Bounds on LiH₅⁶⁺ (line, R = 1.5 bohr) carried over from other molecules

Two electrons move in the continuum around fixed nuclei: Li, H(1), H(2), H(3), H(4) and H(5) lie on a line in that order, with spacing R, where R = 1.5. In atomic units Ĥ = h₁ + h₂ + 1/r₁₂, with h = −∇²/2 − 3/r_Li − 1/r_H(1) − 1/r_H(2) − 1/r_H(3) − 1/r_H(4) − 1/r_H(5). Energies omit the nuclear repulsion, 4·1/1.5 + 3/1.5 + 3·1/3 + 3/3 + 2·1/4.5 + 3/4.5 + 1/6 + 3/6 + 3/7.5 ≈ 8.844. The point group is C∞v, of whose rotations about the z axis only multiples of 45° are used to sort the states. How well do certified results for other charges and sizes bound the energy E of its lowest singlet and triplet, with no new integral?

Bounds are rounded outwards (lower ones down, upper ones up), with L/κ and its weighted sum rounded down and the cost of missing charge up. Percentages come from the printed numbers.

Let another molecule have the certified lower bound L, and fit on some of these centres when enlarged κ times. Scaling gives κT − ΣZ/r + 1/r₁₂ ≥ L/κ with its charges Z, where T is the kinetic energy. From a library of solved molecules of comparable charge and size, a linear program picks some, with weights w that use no more repulsion than Ĥ has (Σw ≤ 1), and leave a share t = 1 − Σwκ ≥ 0 of T. If charges totalling z are missing once w is rounded down, they and tT are bounded like a hydrogenic atom, which costs z²/t for singlets and 5z²/(8t) for triplets. Then E is at least Σ wL/κ less that cost. Each row names a molecule, its charges and the centres that it is put on, and κ is the first two centres' distance here over that in the molecule (rounded up if irrational).

singlets of diatomics | L | κ | Z at Li | Z at H(1) | Z at H(2) | Z at H(3) | Z at H(4) | Z at H(5) | L/κ | w
LiHe³⁺ (3, 2) on Li, H(1) | −8.620 | 1.5/3 = 0.5 | 3 | 2 | 0 | 0 | 0 | 0 | −17.240 | 0.285
BeLi⁵⁺ (4, 3) on Li, H(1) | −16.677 | 1.5/2 = 0.75 | 4 | 3 | 0 | 0 | 0 | 0 | −22.236 | 0.142
BLi⁶⁺ (5, 3) on Li, H(2) | −24.434 | 3/2.5 = 1.2 | 5 | 0 | 3 | 0 | 0 | 0 | −20.362 | 0.238
B₂⁸⁺ (5, 5) on Li, H(2) | −29.508 | 3/2 = 1.5 | 5 | 0 | 5 | 0 | 0 | 0 | −19.672 | 0.057
B₂⁸⁺ (5, 5) on Li, H(3) | −29.508 | 4.5/2 = 2.25 | 5 | 0 | 0 | 5 | 0 | 0 | −13.115 | 0.019
B₂⁸⁺ (5, 5) on H(3), H(5) | −29.508 | 3/2 = 1.5 | 0 | 0 | 0 | 5 | 0 | 5 | −19.672 | 0.09
C₂¹⁰⁺ (6, 6) on H(3), H(4) | −44.857 | 1.5/1.25 = 1.2 | 0 | 0 | 0 | 6 | 6 | 0 | −37.381 | 0.075
C₂¹⁰⁺ (6, 6) on H(4), H(5) | −44.857 | 1.5/1.25 = 1.2 | 0 | 0 | 0 | 0 | 6 | 6 | −37.381 | 0.091
weighted sum |  | 0.99705 | 2.993 | 0.996 | 0.999 | 0.995 | 0.996 | 0.996 | −22.2633 | 0.997

With z = 0.007 + 0.004 + 0.001 + 0.005 + 0.004 + 0.004 and t = 0.00295, E ≥ −22.2633 − 0.2119 = −22.4752.

singlets of up to five centres | L | κ | Z at Li | Z at H(1) | Z at H(2) | Z at H(3) | Z at H(4) | Z at H(5) | L/κ | w
BeH₄⁶⁺ (4, 1, 1, 1, 1) on Li, H(1), H(2), H(3), H(4) | −16.446 | 1.5/1.5 = 1 | 4 | 1 | 1 | 1 | 1 | 0 | −16.446 | 0.75
BeH₄⁶⁺ (4, 1, 1, 1, 1) on H(5), H(4), H(3), H(2), H(1) | −16.446 | 1.5/1.5 = 1 | 0 | 1 | 1 | 1 | 1 | 4 | −16.446 | 0.25
weighted sum |  | 1 | 3 | 1 | 1 | 1 | 1 | 1 | −16.4460 | 1

No charge is missing, so E ≥ −16.4460.

singlets of up to six centres | L | κ | Z at Li | Z at H(1) | Z at H(2) | Z at H(3) | Z at H(4) | Z at H(5) | L/κ | w
HeH₅⁵⁺ (2, 1, 1, 1, 1, 1) on Li, H(1), H(2), H(3), H(4), H(5) | −5.451 | 1.5/2 = 0.75 | 2 | 1 | 1 | 1 | 1 | 1 | −7.268 | 1
weighted sum |  | 0.75 | 2 | 1 | 1 | 1 | 1 | 1 | −7.2680 | 1

With z = 1 and t = 0.25, E ≥ −7.2680 − 4.0000 = −11.2680. From above, the library's best singlet trial function for this shape, that of HeH₅⁵⁺ (2, 1, 1, 1, 1, 1) on Li, H(1), H(2), H(3), H(4), H(5), with κ = 0.75, has T ≤ 2.524, 1/r₁₂ ≤ 0.344 and Σ1/r ≥ 2.327 at Li, 1.104 at H(1), 0.990 at H(2), 0.796 at H(3), 0.469 at H(4) and 0.293 at H(5), so E ≤ 2.524/0.75² + (0.344 − 3·2.327 − 1.104 − 0.990 − 0.796 − 0.469 − 0.293)/0.75 ≤ −9.231.

triplets of diatomics | L | κ | Z at Li | Z at H(1) | Z at H(2) | Z at H(3) | Z at H(4) | Z at H(5) | L/κ | w
LiHe³⁺ (3, 2) on Li, H(1) | −7.841 | 1.5/3 = 0.5 | 3 | 2 | 0 | 0 | 0 | 0 | −15.682 | 0.08
BeLi⁵⁺ (4, 3) on Li, H(1) | −15.518 | 1.5/2 = 0.75 | 4 | 3 | 0 | 0 | 0 | 0 | −20.691 | 0.28
BeLi⁵⁺ (4, 3) on H(4), H(5) | −15.518 | 1.5/2 = 0.75 | 0 | 0 | 0 | 0 | 4 | 3 | −20.691 | 0.04
Be₂⁶⁺ (4, 4) on Li, H(2) | −18.805 | 3/2.5 = 1.2 | 4 | 0 | 4 | 0 | 0 | 0 | −15.671 | 0.01
Be₂⁶⁺ (4, 4) on H(3), H(5) | −18.805 | 3/2.5 = 1.2 | 0 | 0 | 0 | 4 | 0 | 4 | −15.671 | 0.13
BLi⁶⁺ (5, 3) on Li, H(2) | −19.815 | 3/2.5 = 1.2 | 5 | 0 | 3 | 0 | 0 | 0 | −16.513 | 0.32
C₂¹⁰⁺ (6, 6) on H(3), H(4) | −44.837 | 1.5/1.25 = 1.2 | 0 | 0 | 0 | 6 | 6 | 0 | −37.365 | 0.08
C₂¹⁰⁺ (6, 6) on H(4), H(5) | −44.837 | 1.5/1.25 = 1.2 | 0 | 0 | 0 | 0 | 6 | 6 | −37.365 | 0.06
weighted sum |  | 1 | 3 | 1 | 1 | 1 | 1 | 1 | −20.5849 | 1

No charge is missing, so E ≥ −20.5849.

triplets of up to five centres | L | κ | Z at Li | Z at H(1) | Z at H(2) | Z at H(3) | Z at H(4) | Z at H(5) | L/κ | w
BeH₄⁶⁺ (4, 1, 1, 1, 1) on Li, H(1), H(2), H(3), H(4) | −12.842 | 1.5/1.5 = 1 | 4 | 1 | 1 | 1 | 1 | 0 | −12.842 | 0.75
BeH₄⁶⁺ (4, 1, 1, 1, 1) on H(5), H(4), H(3), H(2), H(1) | −12.842 | 1.5/1.5 = 1 | 0 | 1 | 1 | 1 | 1 | 4 | −12.842 | 0.25
weighted sum |  | 1 | 3 | 1 | 1 | 1 | 1 | 1 | −12.8420 | 1

No charge is missing, so E ≥ −12.8420.

triplets of up to six centres | L | κ | Z at Li | Z at H(1) | Z at H(2) | Z at H(3) | Z at H(4) | Z at H(5) | L/κ | w
HeH₅⁵⁺ (2, 1, 1, 1, 1, 1) on Li, H(1), H(2), H(3), H(4), H(5) | −5.424 | 1.5/2 = 0.75 | 2 | 1 | 1 | 1 | 1 | 1 | −7.232 | 1
weighted sum |  | 0.75 | 2 | 1 | 1 | 1 | 1 | 1 | −7.2320 | 1

With z = 1 and t = 0.25, E ≥ −7.2320 − 2.5000 = −9.7320. From above, the library's best triplet trial function for this shape, that of HeH₅⁵⁺ (2, 1, 1, 1, 1, 1) on Li, H(1), H(2), H(3), H(4), H(5), with κ = 0.75, has T ≤ 2.555, 1/r₁₂ ≤ 0.213 and Σ1/r ≥ 2.159 at Li, 0.929 at H(1), 1.023 at H(2), 0.993 at H(3), 0.586 at H(4) and 0.336 at H(5), so E ≤ 2.555/0.75² + (0.213 − 3·2.159 − 0.929 − 1.023 − 0.993 − 0.586 − 0.336)/0.75 ≤ −8.965.

Solving this system directly shows the losses. In brackets is each bound's distance from the direct upper bound, relative to the ionization energy (the ion's ground energy, from a separate trial function, less this level's upper bound: −6.037 + 10.377 = 4.340 for ¹Σ⁺, −6.037 + 9.140 = 3.103 for ³Σ⁺):

spin | direct enclosure | direct, without electron repulsion | carried lower bounds | carried upper bound
singlet | [−10.3778181, −10.3778061] | −12.080 (39%) | −22.4752 (279%), −16.4460 (140%), −11.2680 (21%) | −9.231 (26%)
triplet | [−9.14168, −9.14016] | −9.605 (15%) | −20.5849 (369%), −12.8420 (119%), −9.7320 (19%) | −8.965 (5.6%)